Searching for the best lower bound from a fixed number of operators: 6 electrons in 5 orbitals of diaziridine with its C–H5 bond stretched to 1.45 Å

Diaziridine (CH₄N₂, SMILES C1NN1, with its heavy atoms numbered from the left), with its C–H5 bond stretched from 1.09 to 1.45 Å. Bond lengths in Å: C–N2 1.43. We keep 6 electrons in 5 localized RHF/def2-SVP orbitals, and freeze the other 18. Filled in the mean field: 1 = σ(C–N2), 2 = sp(N2), 3 = σ(C–H5). Empty: 4 = σ*(C–H5), 5 = σ*(C–N2).

Let a_p and b_p remove an up and a down electron from orbital p, and E_pq = a_p†a_q + b_p†b_q. Then H = Σ h_pq E_pq + ½ Σ (pq|rs) (E_pq E_rs − δ_qr E_ps) is defined by these rounded integrals, with h_pq = h_qp and (pq|rs) = (qp|rs) = (rs|pq). Any others are set to zero. That can drop small repulsion integrals, apart from their mean field, which we add to h. With that and the rounding, this H is only a model of the active space. Energies are in millihartree.
h11 = −3203, h22 = −2757, h33 = −2310, h44 = −1852, h55 = −2278, h12 = −147, h13 = −78, h14 = 12, h15 = 158, h23 = 81, h24 = −30, h25 = 104, h34 = −287, h35 = −94, h45 = −73
(11|11) = 725, (11|22) = 512, (11|33) = 356, (11|44) = 377, (11|55) = 651, (22|22) = 756, (22|33) = 230, (22|44) = 246, (22|55) = 498, (33|33) = 591, (33|44) = 561, (33|55) = 383, (44|44) = 577, (44|55) = 408, (55|55) = 644
(12|12) = 34, (13|13) = 12, (14|14) = 14, (15|15) = 165, (23|23) = 2, (24|24) = 7, (25|25) = 35, (34|34) = 158, (35|35) = 20, (45|45) = 23
(11|12) = 26, (11|13) = 14, (11|14) = −9, (11|15) = −44, (11|23) = −17, (11|24) = 7, (11|25) = −41, (11|34) = 100, (11|35) = 33, (11|45) = 16, (22|12) = 31, (22|13) = −5, (22|14) = −19, (22|15) = −144, (22|23) = −7, (22|24) = 46, (22|25) = 3, (22|34) = 45, (22|35) = 22, (22|45) = 13, (33|12) = −10, (33|13) = 12, (33|14) = 24, (33|15) = 80, (33|24) = −23, (33|25) = −23, (33|34) = 7, (33|45) = 3, (44|12) = −8, (44|13) = 9, (44|14) = 20, (44|15) = 86, (44|24) = −22, (44|25) = −24, (44|34) = 9, (44|45) = −3, (55|12) = 13, (55|13) = 9, (55|14) = −9, (55|15) = −16, (55|23) = −14, (55|24) = 8, (55|25) = −31, (55|34) = 116, (55|35) = 22, (55|45) = 5
(12|13) = −6, (12|14) = −5, (12|15) = −18, (12|23) = −2, (12|25) = −27, (12|35) = −2, (12|45) = −5, (13|14) = 11, (13|15) = 13, (13|23) = −3, (13|24) = −3, (13|34) = 12, (13|35) = 13, (13|45) = 12, (14|15) = 14, (14|24) = −4, (14|25) = −2, (14|34) = −3, (14|35) = 11, (14|45) = 14, (15|23) = −2, (15|24) = −20, (15|25) = −8, (15|34) = 39, (15|35) = −5, (15|45) = −11, (23|25) = 4, (23|34) = −12, (23|35) = −4, (23|45) = −2, (24|25) = 5, (24|34) = 4, (25|34) = −9, (25|35) = −2, (25|45) = 2, (34|35) = 4, (34|45) = −6, (35|45) = 19

E₀ is the lowest energy of this finite-basis H for 6 electrons with total spin 0. ⟨H⟩ is linear in the moments γ_pq = ⟨E_pq⟩ and Γ(pq|rs) = ⟨E_pq E_rs⟩ − δ_qr γ_ps, the spin-free one- and two-electron reduced density matrices (RDMs). As H is real, we can take the state to be real, with γ_pq = γ_qp and Γ(pq|rs) = Γ(rs|pq) = Γ(qp|sr). Minimizing ⟨H⟩ over all values of the moments that meet a chosen set of necessary conditions is a semidefinite program, and gives a lower bound (the variational 2-RDM method, or bootstrap).

Our operators are the excitations E_pq, the triplet excitations M_pq = √6 b_p†a_q, the singlet pairs S_pq = b_q a_p + b_p a_q, the triplet pairs T_pq = √6 a_q a_p, the hole pairs S† and T†, and c_p = √2 a_p and c†. The square roots only clear fractions. Averaging a state over all directions of its spin leaves γ and Γ unchanged, so we always do so, for trial states too. Then γ and Γ determine the averages of our operators' products. Normal ordering gives
⟨E_pq†E_rs⟩ = δ_pr γ_qs + Γ(qp|rs)
⟨M_pq†M_rs⟩ = 3δ_pr γ_qs − Γ(qp|rs) − 2Γ(qs|rp)
⟨S_pq†S_rs⟩ = Γ(pr|qs) + Γ(ps|qr)
For holes, add 2δ_pq w_rs + 2δ_rs w_pq − δ_ps w_rq − δ_rq w_ps to each Γ(pq|rs), where w = δ − γ.

The N-representability conditions that we impose are:
- Sum rules, two for the number of electrons and one for the total spin: Σ γ_pp = 6, Σ_r Γ(pq|rr) = 5γ_pq and Σ_r Γ(pr|rq) = −γ_pq.
- Box bounds: 0 ≤ γ_pp ≤ 2, 0 ≤ Γ(pp|qq) ≤ 4, and any other γ is within ±1 and Γ within ±2.
- ⟨A†A⟩ ≥ 0 for each single operator A above.
- The square O†O has ⟨O†O⟩ ≥ 0 for every real combination O of the operators in a chosen basis, so that their moment matrix ⟨A†B⟩ is positive semidefinite. It has a block for each type of operator, and the constant 1 counts as type E. Complete blocks give the P (S, T), Q (S†, T†) and G (E, M) conditions.

This H is small enough to diagonalize, so we do that first. To make a trial state, we take the main kets of the exact lowest state, and optimize and round their amplitudes. This trial state, which we don't normalize, gives an upper bound. In its kets, pq creates the singlet pair a_p†b_q† + a_q†b_p†, and pp creates a_p†b_p†.
ψ = 500|11 22 33⟩ − 74|11 22 44⟩ − 45|22 33 55⟩ − 10|11 33 55⟩ + 7|22 44 55⟩ − 6|12 33 55⟩ + 5|11 23 44⟩ + 5|13 22 45⟩ − 5|15 22 34⟩ + 5|15 24 33⟩ − 5|22 33 45⟩ − 4|11 22 55⟩ − 4|13 22 44⟩ − 3|11 22 45⟩ − 3|11 24 33⟩ + 3|11 25 34⟩ − 3|13 22 55⟩ − 3|22 33 44⟩ − 2|11 33 44⟩ − 2|11 33 45⟩ − 2|12 33 44⟩ + |11 44 55⟩ − |12 33 45⟩ + |22 35 44⟩
Its energy is U ≈ −10215.667, and its correlation energy, counted from its first ket, is 44. The orbitals hold 1.98, 2.00, 1.96, 0.05 and 0.02 electrons, each rounded separately. By the gap we mean U minus the lower bound, and by a gain or loss a rise or fall of the lower bound. We also solve with complete blocks beforehand, and use that bound and E₀ to judge our progress and decide when to stop.

We start with the operators that come nearest to annihilating ψ, those whose ⟨A†A⟩ in ψ is under 0.1 times its average over all states with this number and spin:
Block E: all but the constant, E11, E22, E33, E41, E42, E43, E51, E52 and E53
Block M: all but M41, M42, M43, M51, M52 and M53
Block S: all but S11, S12, S13, S22, S23 and S33
Block S†: all but S33†, S35†, S44†, S45† and S55†
Block T: all but T12, T13 and T23
Block T†: all but T35† and T45†
Block c: c4, c5
Block c†: c1†, c2†, c3†
The bound is then −11500.

We may add 10 operators, and want the smallest gap. We first choose them greedily. At each step we look for single operators or small groups that would rule out the current minimizer, and shortlist them, mainly by cheap estimates that use ψ. We try each candidate by solving again, and keep the one that raises the bound most per operator. Those that we show or work through are picked afterwards: the winner, and a sample that favours large gains and violations. Choices are made before rounding, and ties or very near ties are broken arbitrarily. Gains, losses and computed bounds follow from the rounded gaps, so a very small gain or loss shows as zero. Moments, matrix entries, weights and other diagnostics are each rounded from unrounded values, so they can disagree in the last digits, or show as zero when small. Numbers are computed in floating point unless they are called proved. Proved bounds are rounded outwards, and the windows between them come from the printed numbers, as do percentages. By the minimizer we mean the optimal moments, taken near their analytic centre if they aren't unique.

The dual solution is a certificate: it writes ⟨H⟩ as the bound plus nonnegative terms, such as weighted squares. A term's slack is its value in ψ, so the slacks add up to the gap and show where the bound, or ψ, falls short. In a tight certificate, an operator's square can therefore have a large weight only if the operator nearly annihilates ψ. A certificate's split into squares isn't unique, so squares that we quote in different places can come from different splits. In tables, O combines the new operators, and perhaps some already in the basis, so that its square has a negative average at the minimizer.

Step 1. The gap is 1284. We try 40 candidates, and show 6.
Slack in each block or other part of the certificate, leaving out any that rounds to zero: box bounds 1246, single operators 14, E 6, M 11, S 2, S† 3, T 1, T† 1.
The off-diagonal moments that lower the minimizer's energy most, relative to ψ, are γ34 = 1 (0.00 in ψ; coefficient −574 in ⟨H⟩, counting every term with this moment), Γ(15|15) = −2 (−0.18 in ψ; coefficient 165 in ⟨H⟩) and Γ(34|34) = −2 (−0.29 in ψ; coefficient 158 in ⟨H⟩).
add | O | ⟨O†O⟩ | in ψ | gain
E43 | E14 − E15 − E43 | −6.0 | 1.8 | 516
E51 | E14 + E15 + E51 | −6.0 | 1.6 | 641
M41 | M14 + M15 − M41 | −18 | 5.7 | 328
M51 | M14 + M15 − M51 | −18 | 4.8 | 501
S11 | S11 + S44 + S45 | −12 | 3.9 | 391
c5† | c2† − 0.4 c5† | −0.48 | 0.32 | 4
We keep E51, which moves an electron from σ(C–N2) to σ*(C–N2).

Step 2. The gap is 643. We try 40 candidates, and show 8.
Slack by part: box bounds 600, E 22, M 16, S 1, S† 3, T† 1.
Terms with most slack, taking at most one from each block: 158(2 + Γ(34|34)) has 270; 35(2 + Γ(25|25)) has 69.
Off the diagonal, the energy is lowered most by γ34 = 1 (0.00 in ψ; coefficient −574 in ⟨H⟩), Γ(34|34) = −2 (−0.29 in ψ; coefficient 158 in ⟨H⟩) and Γ(22|24) = −1.00 (−0.01 in ψ; coefficient 92 in ⟨H⟩).
The minimizer has γ24 = −1.00 (−0.01 in ψ; coefficient −60 in ⟨H⟩), γ44 = 0.02 and Γ(24|42) = −0.01. For O = E24 + 0.6,
⟨O†O⟩ = [γ44 + Γ(24|42)] + 0.36 + 1.2γ24 = 0.01 + 0.36 − 1.20 = −0.83, against 0.35 in ψ.
Adding the constant would constrain γ34, whose box-bound term has slack 2. It gains 4.
Other candidates:
add | O | ⟨O†O⟩ | in ψ | gain
E33 | E34 − 0.4 E33 | −0.95 | 0.67 | 4
E43 | E25 − E35 − E43 | −6.0 | 1.9 | 358
M42 | M14 − M24 + M42 | −18 | 5.8 | 94
M43 | M14 − M35 + M43 | −18 | 5.7 | 357
S11 | S44 + 0.6 S11 | −3.4 | 1.5 | 35
S44† | S11† + S22† + S44† | −12 | 3.9 | 89
T23 | T24 + T34 − 0.7 T23 | −5.4 | 2.9 | 4
We keep E43, which moves an electron from σ(C–H5) to σ*(C–H5). To see why E34 and E43 go together, note that E34|11 22 44⟩ = E43|11 22 33⟩. These kets have amplitudes −74 and 500 in ψ, so they cancel in E34 + 0.15 E43. Its square averages to 0.0025 in ψ, against 0.045 for E34 alone. The new certificate has E43 in the square of E34 + 0.27 E43 + 0.26 E15 − 0.11 E25 + …, with weight 288, and its cross terms with E43 supply all of the coefficient 158 of Γ(34|34) in ⟨H⟩.

Step 3. The gap is 284.5. We try 36 candidates, and show 7.
Slack by part: box bounds 246, single operators 4, E 21, M 5, S 4, S† 4, T† 1.
Terms with most slack: 35(2 + Γ(25|25)) has 69; 22(2 + Γ(14|35)) has 44; 20(2 + Γ(35|35)) has 40.
Off the diagonal, the energy is lowered most by Γ(25|25) = −2 (−0.04 in ψ; coefficient 35 in ⟨H⟩), Γ(14|35) = −2 (0.00 in ψ; coefficient 22 in ⟨H⟩), Γ(35|35) = −2 (−0.02 in ψ; coefficient 20 in ⟨H⟩) and Γ(34|34) = −0.51 (−0.29 in ψ; coefficient 158 in ⟨H⟩).
The minimizer has Γ(24|25) = −2 (−0.01 in ψ; coefficient 10 in ⟨H⟩). For A = S22† and B = S45†,
⟨A†A⟩ = 4 − 4γ22 + 2Γ(22|22) = 0.00
⟨A†B⟩ = 2Γ(24|25) = −4, ⟨B†B⟩ = 2 − γ44 − γ55 + Γ(44|55) + Γ(45|54) = 1.90
So O = A + 0.8B has ⟨O†O⟩ = −5.2, against 1.2 in ψ.
Adding S45† would constrain Γ(14|35), Γ(24|25) and Γ(14|25), whose box-bound terms have slack 44 + 20 + 8 = 72. It gains 68.2.
Other candidates:
add | O | ⟨O†O⟩ | in ψ | gain
E41 | E25 − E35 − E41 | −6.1 | 2.0 | 92.8
E42 | E14 − E25 − E42 | −6.0 | 1.9 | 51.1
E52 | E25 − E35 + E52 | −6.0 | 1.9 | 102.1
M42 | M24 + M25 − M42 | −18 | 5.8 | 56.7
M52 | M24 + M25 − M52 | −18 | 5.7 | 102.0
S44† | S12† − S22† − S44† | −12 | 3.8 | 57.5
We keep E52, which moves an electron from sp(N2) to σ*(C–N2). The new certificate has E52 in the square of E25 − 0.41 E15 + 0.29 E24 + 0.12 E52 + …, with weight 151, and its cross terms with E52 supply all of the coefficient 35 of Γ(25|25) in ⟨H⟩.

Step 4. The gap is 182.4. We try 34 candidates, and show 13.
Slack by part: box bounds 141, single operators 4, E 24, M 5, S 3, S† 4, T† 1.
(a) The minimizer has Γ(24|24) = −2 (−0.01 in ψ; coefficient 7 in ⟨H⟩), γ22 = 1.98, γ44 = 0.09, Γ(22|44) = 0.16 and Γ(24|42) = −0.06. For O = M24 − 0.6 M42,
⟨O†O⟩ = [3γ44 − 2Γ(22|44) − Γ(24|42)] + 0.36[3γ22 − 2Γ(22|44) − Γ(24|42)] + 3.6Γ(24|24) = 0.01 + 2.04 − 7.20 = −5.15, against 2.1 in ψ.
Adding M42 would constrain Γ(14|24) and Γ(24|24), whose box-bound terms have slack 16 + 14 = 30. It gains 30.0.
(b) The minimizer has Γ(14|35) = −2 (0.00 in ψ; coefficient 22 in ⟨H⟩), Γ(14|14) = −2 (−0.01 in ψ; coefficient 14 in ⟨H⟩), γ11 = 1.96, γ55 = 0.05, Γ(14|41) = −0.07, Γ(14|53) = −0.01 and Γ(35|53) = −0.02. For O = E14 + E35 + E41,
⟨O†O⟩ = [γ44 + Γ(14|41)] + [γ55 + Γ(35|53)] + [γ11 + Γ(14|41)] + 2Γ(14|53) + 2Γ(14|14) + 2Γ(14|35) = 0.02 + 0.03 + 1.89 − 0.02 − 4.00 − 4.00 = −6.08, against 1.9 in ψ.
Adding E41 would constrain Γ(14|35), Γ(14|14) and Γ(14|24), whose box-bound terms have slack 44 + 28 + 16 = 88. It gains 84.8.
(c) The minimizer has Γ(14|24) = 2 (0.01 in ψ; coefficient −8 in ⟨H⟩). For O = E14 − 0.6 E42,
⟨O†O⟩ = [γ44 + Γ(14|41)] + 0.36[γ22 + Γ(24|42)] − 1.2Γ(14|24) = 0.02 + 0.69 − 2.40 = −1.69, against 0.69 in ψ.
Adding E42 would constrain Γ(14|24) and Γ(24|24), whose box-bound terms have slack 16 + 14 = 30. It gains 32.1.
Gains from other candidates: E41, E42 and E53 → 140.1; M41 → 79.8; M53 → 73.1; S11 → 32.6; S12 → 15.9; S13 → 40.3; S22 → 14.6; S44† → 57.4; S45† → 41.1; T45† → 30.3.
We keep E41, which moves an electron from σ(C–N2) to σ*(C–H5).

Step 5. The gap is 97.6. We try 29 candidates, and show 9.
Terms with most slack: 20(2 + Γ(35|35)) has 40; 7.0(2 + Γ(24|24)) has 14.
Off the diagonal, the energy is lowered most by Γ(35|35) = −2 (−0.02 in ψ; coefficient 20 in ⟨H⟩), Γ(34|34) = −0.51 (−0.29 in ψ; coefficient 158 in ⟨H⟩) and Γ(15|15) = −0.36 (−0.18 in ψ; coefficient 165 in ⟨H⟩).
The minimizer has Γ(24|24) = −2 (−0.01 in ψ; coefficient 7 in ⟨H⟩), γ22 = 1.98, γ44 = 0.09, Γ(22|22) = 1.96 and Γ(44|44) = 0.00. For O = S22† + 0.6 S44†,
⟨O†O⟩ = [4 − 4γ22 + 2Γ(22|22)] + 0.36[4 − 4γ44 + 2Γ(44|44)] + 2.4Γ(24|24) = 0.00 + 1.31 − 4.80 = −3.49, against 1.4 in ψ.
Adding S44† would constrain Γ(24|24), whose box-bound term has slack 14. It gains 14.7.
Other candidates:
add | O | ⟨O†O⟩ | in ψ | gain
E53 | E35 + 0.6 E53 | −1.7 | 0.68 | 39.4
M42 | M24 − 0.6 M42 | −5.1 | 2.1 | 14.4
M43 | M34 − 0.3 M43 | −0.36 | 0.14 | 10.6
M51 | M15 − 0.2 M51 | −0.17 | 0.074 | 6.6
M53 | M35 − 0.6 M53 | −5.2 | 2.0 | 40.2
S22 | S44 + 0.6 S22 | −3.4 | 1.5 | 14.9
S33 | S55 + 0.6 S33 | −3.5 | 1.4 | 49.5
S55† | S11† + 0.2 S55† | −0.13 | 0.049 | 14.4
We keep S33, which takes a singlet pair from σ(C–H5). Note that S44|11 22 44⟩ = S33|11 22 33⟩. These kets have amplitudes −74 and 500 in ψ, so they cancel in S44 + 0.15 S33. Its square averages to 0.0017 in ψ, against 0.087 for S44 alone. The new certificate has S33 in the square of S44 + 0.36 S55 + 0.2 S33 + 0.13 S45 + …, with weight 69, and its cross terms with S33 supply all of the coefficient 20 of Γ(35|35) in ⟨H⟩.

Steps 6 to 9, showing only what we keep:
step | gap | add | O | ⟨O†O⟩ | in ψ | gain
6 | 48.1 | E42 | E24 + 0.6 E42 | −1.7 | 0.70 | 16.1
7 | 32.0 | S55† | S11† + 0.2 S55† | −0.16 | 0.049 | 15.6
8 | 16.43 | S33†, S44† | S33† + 0.2 S44† | −0.086 | 0.011 | 6.93
9 | 9.50 | S45† | S13† + 0.2 S45† | −0.037 | 0.056 | 3.49

With 10 operators added, the bound is −10221.68 and the gap is 6.01.

Later choices can make earlier ones redundant, so we next try swaps. We take out each of the added operators in turn, try up to 20 likely others in its place, and list the best of them. For up to seven rounds we make the best swap, unless it gains very little. After the first round, a table may show only the best swap and a random sample of the others.

Swap 1. The gap is 6.01.
take out | gap without it | put in | gap then
E41 | 6.12 | S11 | 5.28
E42 | 7.33 | S11 | 6.26
E43 | 18.70 | S11 | 17.94
E51 | 16.13 | S11 | 14.13
E52 | 6.70 | S11 | 6.01
S33 | 8.07 | S11 | 6.40
S33† | 11.42 | S11 | 10.18
S44† | 12.61 | S11 | 10.10
S45† | 9.50 | E53 | 7.80
S55† | 20.78 | M51 | 12.44
Without E41, the minimizer has Γ(11|15) = 0.038 (0.00 in ψ; coefficient −88 in ⟨H⟩), Γ(15|15) = −0.204 (−0.178 in ψ; coefficient 165 in ⟨H⟩), Γ(15|55) = 0.0037 (0.000 in ψ; coefficient −32 in ⟨H⟩), Γ(11|11) = 1.97, Γ(11|55) = 0.008, Γ(15|51) = 0.000 and Γ(55|55) = 0.020. For O = S55 − 0.7 S15 + 0.1 S11,
⟨O†O⟩ = 2Γ(55|55) + 0.49[Γ(11|55) + Γ(15|51)] + 0.02Γ(11|11) − 2.8Γ(15|55) + 0.4Γ(15|15) − 0.28Γ(11|15) = 0.040 + 0.004 + 0.039 − 0.010 − 0.082 − 0.011 = −0.020, against 0.0057 in ψ.
We swap E41 for S11.

Swap 2. The gap is 5.28.
Terms with most slack: the square of S13† − 0.14 S34† + 0.1 S45† − 0.09 S15† + … with weight 108 has 1.0; the square of M21 − 0.95 M45 + 0.59 M33 + 0.55 M23 + … with weight 14 has 0.7; the square of E15 + 0.34 E21 − 0.22 E45 − 0.18 E25 + … with weight 189 has 0.5.
take out | gap without it | put in | gap then
E42 | 6.64 | T45† | 6.12
E43 | 18.68 | T45† | 17.82
E51 | 14.96 | T45† | 13.87
E52 | 6.18 | T35† | 5.62
S11 | 6.12 | M51 | 5.61
S33 | 6.75 | T35† | 6.06
S33† | 10.86 | M43 | 8.46
S44† | 11.40 | M43 | 9.12
S45† | 49.3 | S13 | 7.12
S55† | 14.26 | S22 | 11.91
These swaps would gain very little, if anything, so we stop.

A greedy search favours the blocks that it has already opened. So for each block that lacks more than 5 operators at the start, we also try filling it first, and using the others only once it stops gaining. In both stages we undo any last steps that gain little per operator. These are the operators picked, with the gap after each:
Block E first: E51 → 643; E43 → 284.5; E52 → 182.4; E41 → 97.6; E53 → 58.2; E42 → 42.3; the constant and E33 → 35.9; S33 → 20.53; S55† → 8.23.
Block M first: M51 → 783; M43 → 457; M41 → 236.2; M52 → 140.3; M53 → 58.9; M42 → 42.2; E51 → 28.73; S55† → 21.12; E43 → 11.88; S45† → 10.53.
Block S first: S11 → 893; S33 → 559; S13 → 441; S22 → 335; S12 → 271.3; S23 → 247.2; T45† → 57.7; E51 → 36.2; E43 → 19.28; S55† → 11.84.
We also try a beam search, with a tighter shortlist. It extends each basis by only its most promising candidates, and keeps the best four such bases of each size, counting those with equal gaps as one. It picks these, with the gap after each: E51 → 643; S33 → 314; E52 → 175.7; S44† → 92.2; S45† → 45.9; S55† → 29.39; E43 → 13.47; S33† → 7.69; E42 → 6.12; S11 → 5.28.

We can also work downwards, by completing blocks and then repeatedly dropping the new operators that the certificate needs least, until few enough are left:
blocks completed | new operators | gap with them all | left after pruning | gap
all | 37 | 1.270 | E11, E33, E42, E43, E51, M51, S33†, S44†, S45†, S55† | 4.66

The best choice that we kept is E11, E33, E42, E43, E51, M51, S33†, S44†, S45† and S55†, with a gap of 4.66 against the greedy 6.01. It has 7 operators in common with the greedy choice.

Completing every block, which gives all of P, Q and G, would leave a gap of 1.270. Adding the T1 and T2 conditions as well, ⟨O†O + OO†⟩ ≥ 0 for every cubic O, would leave 0.169.

The sum-of-squares certificate for the conditions that we chose, rounded to rational numbers and verified in exact arithmetic, proves E₀ ≥ −10220.33. These are some of its main squares:
weight | operator | slack
337 | E15 + 0.2 E44 − 0.2 E24 − 0.19 E25 + … | 0.63
180 | E34 + 0.37 E55 − 0.35 E44 − 0.33 E33 + … | 0.33
154 | S33† + 0.16 S44† + 0.12 S23† + 0.1 S11† + … | 0.19
88 | M15 + 0.46 M25 − 0.17 M35 − 0.17 M23 + … | 0.35
73 | S11† − 0.38 S23† + 0.22 S25† + 0.13 S24† + … | 0.07
28 | E45 + 0.94 E55 − 0.85 E44 + 0.82 E11 + … | 0.56
Since E15 puts an electron into the nearly full σ(C–N2), it nearly annihilates ψ, and its square averages to only 0.019 there.
The sum E33 + E44 counts the electrons in σ(C–H5) and σ*(C–H5) together, and that number fluctuates much less than its parts: its variance is 0.0018 in ψ, against 0.087 for E44 alone.
Note that S33†|11 22 44⟩ = S44†|11 22 33⟩. These kets have amplitudes −74 and 500 in ψ, so they cancel in S33† + 0.15 S44†. Its square averages to 0.00058 in ψ, against 0.086 for S33† alone.

With the trial state, we have proved −10220.33 ≤ E₀ ≤ −10215.66, a window of 4.67, or 11% of ψ's correlation energy. Our earlier diagonalization gave E₀ ≈ −10215.83, so the lower bound is off by 4.50 and the upper by 0.17.